Casimir bounds for Fe₈ as a sulfide-bridged singly bridged double cubane

All 8 sites are Fe²⁺ (s = 2). H = Σ J Sᵢ·Sⱼ over 13 bonds (model values, cm⁻¹):
J = 100 on 1–2, 1–3, 1–4, 2–3, 2–4, 3–4, 5–6, 5–7, 5–8, 6–7, 6–8, 7–8
J = 50 on 4–5
Bound E₀, the lowest of its 390,625 energies, by splitting H into solvable pieces.

Bounds are rounded outwards (lower ones down, upper ones up). Gaps, the slack and its shares come from the printed numbers.

If H is a sum of pieces, E₀ is at least the sum of their lowest eigenvalues. S(A) sums the spins on the sites A, so S(A)² = Σ s(s+1) + 2Σ Sᵢ·Sⱼ. Two such spins of sizes a and b, coupled to c (written a ⊗ b → c), have S(A)·S(B) = [c(c+1) − a(a+1) − b(b+1)]/2. Images are under the 72 symmetries generated by (2 3), (7 8), (6 7), (1 2) and (1 6)(2 7)(3 8)(4 5).

Minimizing each bond, E₀ ≥ −12×100×2×(2 + 1) − 50×2×(2 + 1) = −7500. That would need S₄·S(1,2,3,5) = −4×6 = −24, below its minimum −18.

A star is a site with some of its neighbours. A linear program shares the couplings among stars:
  25 S₄·S(1,2,3,5) ≥ −25×2×(8 + 1) = −450; likewise S₅·S(4,6,7,8)
  50 S₁·S(2,3,4) ≥ −50×2×(6 + 1) = −700; likewise S₂·S(1,3,4), S₃·S(1,2,4), S₆·S(5,7,8), S₇·S(5,6,8) and S₈·S(5,6,7)
  25 S₄·S(1,2,3) ≥ −25×2×(6 + 1) = −350; likewise S₅·S(6,7,8)
Pairs in several pieces get their full J: 2×50 = 100 on 1–2; 50 + 2×25 = 100 on 1–4; 2×25 = 50 on 4–5 (and pairs equivalent by symmetry). So E₀ ≥ −2×450 − 6×700 − 2×350 = −5800. No weights do better: ⟨Sᵢ·Sⱼ⟩ = −14/3 on 1–2, 1–3, 1–4, 2–3, 2–4, 3–4, 5–6, 5–7, 5–8, 6–7, 6–8, 7–8; −4 on 4–5 obeys all such inequalities at this energy. But it makes S(1,2,3,4)² = 24 + 2×(−6×14/3) = −32, below its minimum 0.

Adding triangles and tetrahedra:
  50 S(1,2,3,4)² ≥ 0; likewise S(5,6,7,8)²
  50 S₄·S₅ ≥ −50×2×(2 + 1) = −300
Subtract the squares' s(s+1) terms, 400×6 = 2400. So E₀ ≥ −300 − 2400 = −2700. Bicliques such as S(1,2)·S(3,4) gain nothing.

S(A)², S(B)² and S(A)·S(B) commute, so mixed pieces are solvable too, bonded or not:
  25 S₄·S(1,2,3,5) + 5 S(1,2,3,5)² is least at 2 ⊗ 5 → 3: 25×(−12) + 5×30 = −150 [2 images]
  29 S₁·S(2,3,4) + 11.5 S(2,3,4)² is least at 2 ⊗ 2 → 0: 29×(−6) + 11.5×6 = −105 [6 images]
  −10 S₄·S(6,7,8) + 4.5 S(6,7,8)² is least at 2 ⊗ 2 → 4: −10×4 + 4.5×6 = −13 [2 images]
Pairs in several pieces get their full J: 2×29 + 23 + 10 + 9 = 100 on 1–2; 29 + 25 + 2×23 = 100 on 1–4; 10 − 10 = 0 on 1–5; 2×25 = 50 on 4–5 (and pairs equivalent by symmetry). Subtract the squares' s(s+1) terms, 274×6 = 1644. So E₀ ≥ −2×150 − 6×105 − 2×13 − 1644 = −2600.

Any state's mean energy bounds E₀ from above. A collinear state with 2, 3, 5, 6 down frustrates 1–4, 2–3, 5–6, 7–8 and gives −8×400 − 200 + 4×400 = −1800. In a coupled state Sᵢ acts as gᵢS(A) (projection theorem), with g = 1 at first. Joining A to B adds the energy K times the product S(A)·S(B), where K = Σ J gᵢgⱼ over the bonds between them:
  Align S(3,5) to 4: g = 1/2.
  Align S(4,7) to 4: g = 1/2.
  S₁ with S₂, 2 ⊗ 2 → 0: product (0 − 6 − 6)/2 = −6, K = 100, energy −600.
  S₆ with S₈, 2 ⊗ 2 → 0: product (0 − 6 − 6)/2 = −6, K = 100, energy −600.
  S(3,5) with S(4,7), 4 ⊗ 4 → 0: product (0 − 20 − 20)/2 = −20, K = 2×100×(1/2)×(1/2) + 50×(1/2)×(1/2) = 62.5, energy −1250.
So E₀ ≤ −2×600 − 1250 = −2450, with S = 0.

method | certified E₀ | relative gap to −2514.9
13 bonds | ≥ −7500.0 | 198%
+ 46 stars | ≥ −5800.0 | 131%
+ 10 triangles and tetrahedra | ≥ −2700.0 | 7.4%
+ 6 bicliques | ≥ −2700.0 | 7.4%
10 pieces as above | ≥ −2600.0 | 3.4%
SDP, ⟨O†O⟩ ≥ 0 for O linear in the spins (5 moments, <0.1 s) | ≥ −2700.1 | 7.4%
SDP, O quadratic (37 moments, <0.1 s) | ≥ −2526.8 | 0.47%
collinear | ≤ −1800.0 | 28%
coupled | ≤ −2450.0 | 2.6%
matrix-product state (10 multiplets kept, S = 0, 0.9 s) | ≤ −2514.9 | 0

Uncertified ⟨Sᵢ·Sⱼ⟩, averaged over images, in the matrix-product state (coupled state in brackets): −2.00 (−2.00) on 1–2, −1.89 (−1.67) on 1–4, −3.68 (−5.00) on 4–5. The last split's slack, −2514.9 + 2600 = 85.1, divides among its pieces by how far their means in that state (from unrounded correlations) exceed their minima:
piece | mean | minimum | share with images
29 S₁·S(2,3,4) + 11.5 S(2,3,4)² | −96.4 | −105 | 61%
25 S₄·S(1,2,3,5) + 5 S(1,2,3,5)² | −140 | −150 | 24%
−10 S₄·S(6,7,8) + 4.5 S(6,7,8)² | −6.3 | −13 | 16%
Rounding makes the shares total 101%.